Bounds along a uniform stretch of BeLiHe⁷⁺ (line)

Two electrons move in the continuum around fixed nuclei: Be, He and Li lie on a line in that order, with spacing R. In atomic units Ĥ = h₁ + h₂ + 1/r₁₂ + 20/R, with h = −∇²/2 − 4/r_Be − 2/r_He − 3/r_Li, and the last term of Ĥ is the Coulomb energy among the centres. A third electron is also added, with its own h and repulsions. The point group is C∞v, of whose rotations about the z axis only multiples of 45° are used to sort the states. Enclose the lowest singlet, triplet, doublet and quartet at R = 0.5, 0.8 and 1.5, and the two-electron levels between those sizes.

Bounds are rounded outwards (lower ones down, upper ones up), with a²L rounded down and the tangents' coefficients up. Gaps come from the printed numbers.

Certified lower bounds on the lowest few levels of h are:

R | 1σ | 2σ | 3σ | 1π
0.5 | −15.836 | −11.914 | −6.524 | −7.201
0.8 | −12.630 | −10.058 | −7.247 | −5.949
1.5 | −10.357 | −7.286 | −6.388 | −4.358

The electrons' repulsion is positive, so filling those levels gives a lower bound, called bare. Bazley's bound restores part of the repulsion, by the Cauchy–Schwarz inequality 1/r₁₂ ≥ (Q r₁₂ Q)⁻¹ on a set Q of orbital pairs. Correlated Gaussians give the upper bound. If that lies below Bazley's bound ρ on the next level of the same symmetry (or a later one, if several are treated together), their residual, weighted by the inverse kinetic energy, gives a third lower bound (Temple and Lehmann). The lowest singlet has no node and so is totally symmetric, while for other spins the lower bounds are taken over every symmetry and Gaussians are tried in the likeliest. The leading configurations' weights are uncertified. These first tables omit the Coulomb energy among the centres, and give in brackets the gap to the upper bound as a share of the trial function's mean electron repulsion W.

R | lowest singlet found | W | bare | Bazley | ρ | best enclosure
0.5 | ¹Σ⁺ (1σ)² 98% | 2.010 | −31.672 | −29.655 (7.2%) | −25.873 | [−29.511247, −29.511116] (0.0065%)
0.8 | ¹Σ⁺ (1σ)² 92%, 1σ 2σ 6% | 1.804 | −25.260 | −23.337 (7.8%) | −21.581 | [−23.195638, −23.195393] (0.014%)
1.5 | ¹Σ⁺ (1σ)² 97% | 2.149 | −20.714 | −18.628 (12%) | −17.273 | [−18.3802524, −18.3802094] (0.0020%)

R | lowest triplet found | W | bare | Bazley | ρ | best enclosure
0.5 | ³Σ⁺ 1σ 2σ over 99% | 1.188 | −27.750 | −26.556 (2.1%) | −21.253 | [−26.5313433, −26.5312435] (0.0084%)
0.8 | ³Σ⁺ 1σ 2σ 99% | 0.802 | −22.688 | −21.870 (1.5%) | −18.902 | [−21.858511, −21.858369] (0.018%)
1.5 | ³Σ⁺ 1σ 2σ 99% | 0.362 | −17.643 | −17.275 (2.7%) | −16.086 | [−17.265187, −17.265065] (0.034%)

R | lowest doublet found | W | bare | Bazley | ρ | best enclosure
0.5 | ²Σ⁺ | 4.773 | −43.586 | −38.847 (5.6%) | −35.35 | [−38.6042, −38.5819] (0.47%)
0.8 | ²Σ⁺ | 3.688 | −35.318 | −31.603 (5.7%) | −29.506 | [−31.4226, −31.3945] (0.76%)
1.5 | ²Σ⁺ | 2.874 | −28.000 | −25.186 (8.9%) | −23.691 | [−24.93803, −24.93120] (0.24%)

R | lowest quartet found | W | bare | Bazley | ρ | best enclosure
0.5 | ⁴Π | 3.308 | −34.951 | −31.567 (2.2%) | −29.499 | [−31.5275, −31.4952] (0.98%)
0.8 | ⁴Σ⁺ | 2.752 | −29.935 | −27.176 (2.1%) | −25.294 | [−27.1471, −27.1186] (1.0%)
1.5 | ⁴Σ⁺ | 1.664 | −24.031 | −22.376 (2.1%) | −20.074 | [−22.34757, −22.34078] (0.41%)

The other symmetries are above −30.991 at R = 0.5 and above −26.056 at 0.8, so ⁴Π and ⁴Σ⁺ cross between those sizes.

R | triplet − singlet with Bazley's bounds | with the best
0.5 | [2.955116, 3.1237565] | [2.9797727, 2.9800035]
0.8 | [1.325393, 1.478631] | [1.336882, 1.337269]
1.5 | [1.1052094, 1.362935] | [1.1150224, 1.1151874]

Scaling lengths by R turns R²Ĥ into a kinetic energy plus R times a fixed potential, so for the total energy R²E is concave. At each size a, adding the centres' unrounded energy gives totals L ≤ E ≤ U. Chords of a²L bound R²E from below, and the trial function, of kinetic energy T, gives the tangent a²T + a(U − T)R from above. U is raised by 0.0001, which covers the rounding of T for R ≥ a/2.

a | singlet [L, U] | T | a²L | tangent | halfway to the next size
0.5 | [10.4887, 10.4890] | 13.8163 | 2.6221 | 3.4541 − 1.6636R | E(0.65) ∈ [4.4, 5.7]
0.8 | [1.8043, 1.8048] | 12.2254 | 1.1547 | 7.8243 − 8.3364R | E(1.15) ∈ [−3.9, −1.3]
1.5 | [−5.0470, −5.0467] | 13.4280 | −11.3558 | 30.2130 − 27.7120R | —

a | triplet [L, U] | T | a²L | tangent | halfway to the next size
0.5 | [13.4686, 13.4689] | 16.2161 | 3.3671 | 4.0541 − 1.3736R | E(0.65) ∈ [6.3, 7.5]
0.8 | [3.1414, 3.1418] | 12.6588 | 2.0104 | 8.1017 − 7.6136R | E(1.15) ∈ [−2.6, −0.4]
1.5 | [−3.9319, −3.9316] | 12.1114 | −8.8468 | 27.2507 − 24.0645R | —